Stretching zero-point energy of 2-bromo-1,1-dichloroethane

Consider the 7 bonds of 2-bromo-1,1-dichloroethane (SMILES ClC(Cl)CBr), with the dihedral Br–C–C–H near 55°, leaving out all other motion: 1 is C–Br (1.959 Å, a = 1.56 Å⁻¹); 2 is C–C (1.518 Å, a = 1.79 Å⁻¹); 3 is C–Cl (1.806 Å, a = 1.71 Å⁻¹); 4 is C–Cl (1.789 Å, a = 1.7 Å⁻¹); 5 is C–H (1.097 Å, a = 1.94 Å⁻¹); 6 is C–H (1.097 Å, a = 1.94 Å⁻¹); 7 is C–H (1.096 Å, a = 1.96 Å⁻¹). With Δrᵢ a bond's extension and aᵢ its Morse parameter, let xᵢ = aᵢΔrᵢ ∈ ℝ, pᵢ = −i∂/∂xᵢ and yᵢ = 1 − exp(−xᵢ). Wilson's kinetic matrix and B3LYP/def2-SVP force constants, rounded and without couplings under 0.4%, give symmetric matrices g and f. In cm⁻¹, H = p·gp + y·fy, with

p·gp = 3.94p₁² + 9p₂² + 5.52p₃² + 5.45p₄² + 68.2(p₅² + p₆²) + 69.7p₇² − 3p₁p₂ − 2.6(p₁p₅ + p₂p₃) − 2.4p₁p₆ − 3.2p₂p₄ − 3.5p₂p₅ − 3.3p₂p₆ − 3.7p₂p₇ − 2.9p₃p₄ − 2.7p₃p₇ − 2.8p₄p₇ − 3.6p₅p₆,
y·fy = 28000y₁² + 35400y₂² + 25400y₃² + 27700y₄² + 36600y₅² + 36500y₆² + 35800y₇² + 4000y₁y₂ + 620y₁y₃ + 460y₁y₄ + 560y₁y₅ + 520(y₁y₆ + y₂y₆) + 4400(y₂y₃ + y₂y₄) + 750y₂y₅ + 840y₂y₇ + 7800y₃y₄ + 810y₃y₇ + 980y₄y₇.

Bound its lowest eigenvalue E. All claims are about this model, not about experiment.

Bounds, including any figure marked "at least", are rounded outwards (lower ones down, upper ones up); within lower bounds, ε and d·η/2 are rounded up, and the bonds' energies down. The percentages below come from the printed numbers.

Uncoupled, each bond would be a Morse oscillator with energy √(gᵢᵢfᵢᵢ) − gᵢᵢ/4, in all 331.160 + 562.197 + 373.064 + 387.180 + 1562.861 + 1560.702 + 1562.214 = 6339.378. Since |2gᵢⱼpᵢpⱼ| ≤ ε(gᵢᵢpᵢ² + gⱼⱼpⱼ²) for ε = |gᵢⱼ|/√(gᵢᵢgⱼⱼ), and likewise for f, paying for the cross terms leaves the shares (0.594, 0.122, 0.481, 0.434, 0.822, 0.832, 0.785) of the gᵢᵢ and (0.897, 0.76, 0.752, 0.756, 0.98, 0.983, 0.958) of the fᵢᵢ. So E ≥ 241.86 + 171.59 + 224.53 + 221.96 + 1404 + 1412.66 + 1356.17 = 5032.77, and with one quantum in bond 2 the next level is at least 5374.33.

Completing a square with any vector field F(x) gives p·gp ≥ div F − F·g⁻¹F. Take F = N(y − η) for a matrix N with diagonal d, so that div F = Σdᵢ(1 − yᵢ), and put η = f⁻¹d/2. What remains is a quadratic form, and

E ≥ tr N − d·η/2 whenever f − Nᵀg⁻¹N ⪰ 0.

For N = diag(216.6, 323.2, 257.8, 257.1, 1476.8, 1479.2, 1465) that matrix has the pivots 14900, 20500, 11000, 12500, 3340, 2010, 4.25, and E ≥ 5475.7 − 46.53. The choice N = √(gf) makes the matrix vanish. Its trace is half the sum of the harmonic frequencies 601.9, 671.5, 792.2, 1133.5, 3116.5, 3159.1, 3199.1, which before their rounding is at least 6336.89. It has d = (323.02, 548.53, 358.97, 371.45, 1579.17, 1577.10, 1578.67) and η = (0.00481, 0.00619, 0.00535, 0.00503, 0.0215, 0.0215, 0.0218), whose unrounded values give d·η/2 ≤ 55.55.

From above, take the product of exp(−bᵢ(1 − mᵢ)xᵢ + bᵢyᵢ), with b = (84.3, 62.72, 67.83, 71.29, 23.17, 23.13, 22.66) and means ⟨y⟩ = m = (0.00496, 0.00637, 0.0056, 0.00529, 0.0215, 0.0215, 0.0219). Its energy is 3142.38 (kinetic) + 3142.62 (variances) + 55.97 (m·fm). Ritz's method multiplies it by polynomials in y. Each distance below is to the best opposite bound, 6281.34 or 6281.54, relative to the anharmonic correction 55.55.

method | bound | distance | time
N diagonal | ≥ 5429.17 | 1530% | 50 ms
N on bonds that meet (31 entries) | ≥ 6269.9 | 21% | 60 ms
N full (49 entries) | ≥ 6281.34 | 0.36% | 30 ms
degree 0 (1 function) | ≤ 6341.0 | 107% | 50 ms
degree 2 (36 functions) | ≤ 6285.9 | 8.2% | 60 ms
degree 4 (330 functions) | ≤ 6281.88 | 0.97% | 70 ms
degree 6 (1716 functions) | ≤ 6281.57 | 0.41% | 100 ms
degree 8 (6435 functions) | ≤ 6281.54 | 0.36% | 400 ms

Temple's inequality cannot start, since 5374.33 is 907 below the trial energy. So 6281.34 ≤ E ≤ 6281.54 for 2-bromo-1,1-dichloroethane, and the uncoupled value is too high by at least 57.

Forcing some entries of N to zero, and maximizing its trace again, shows what the 5 kinds of pair with the largest |NᵢⱼNⱼᵢ| are worth; the loss is the fall in the lower bound. Couplings are relative to the geometric mean of the diagonal, and the correlation of the y's is the Ritz state's.

pairs | bonds | in g | in f | correlation | loss
(2,4) | C–C, C–Cl | −0.228 | 0.070 | −0.148 | 81
(1,2) | C–Br, C–C | −0.252 | 0.064 | −0.159 | 83
(2,3) | C–C, C–Cl | −0.184 | 0.073 | −0.127 | 60
(3,4) | C–Cl, C–Cl | −0.264 | 0.147 | −0.214 | 57
(2,7) | C–C, C–H | −0.074 | 0.012 | −0.037 | 44

For other masses, recalculate the full N, and the Ritz value at degree 8 with b and m adapted to the new g. A deuteron on bond 5 makes g₅₅ = 36.75 and 5866.83 ≤ E ≤ 5867.03. A deuteron on bond 6 makes g₆₆ = 36.75 and 5867.68 ≤ E ≤ 5867.88. A deuteron on bond 7 makes g₇₇ = 37.6 and 5866.45 ≤ E ≤ 5866.65. In this model deuterium therefore prefers bond 7 (C–H), by at least 0.18 cm⁻¹.

Gaps and ratios use the printed bounds unless stated. Intermediate decimals and uncertified values are each rounded from full precision. The final lower bound is that of the full N, kept to eight decimals.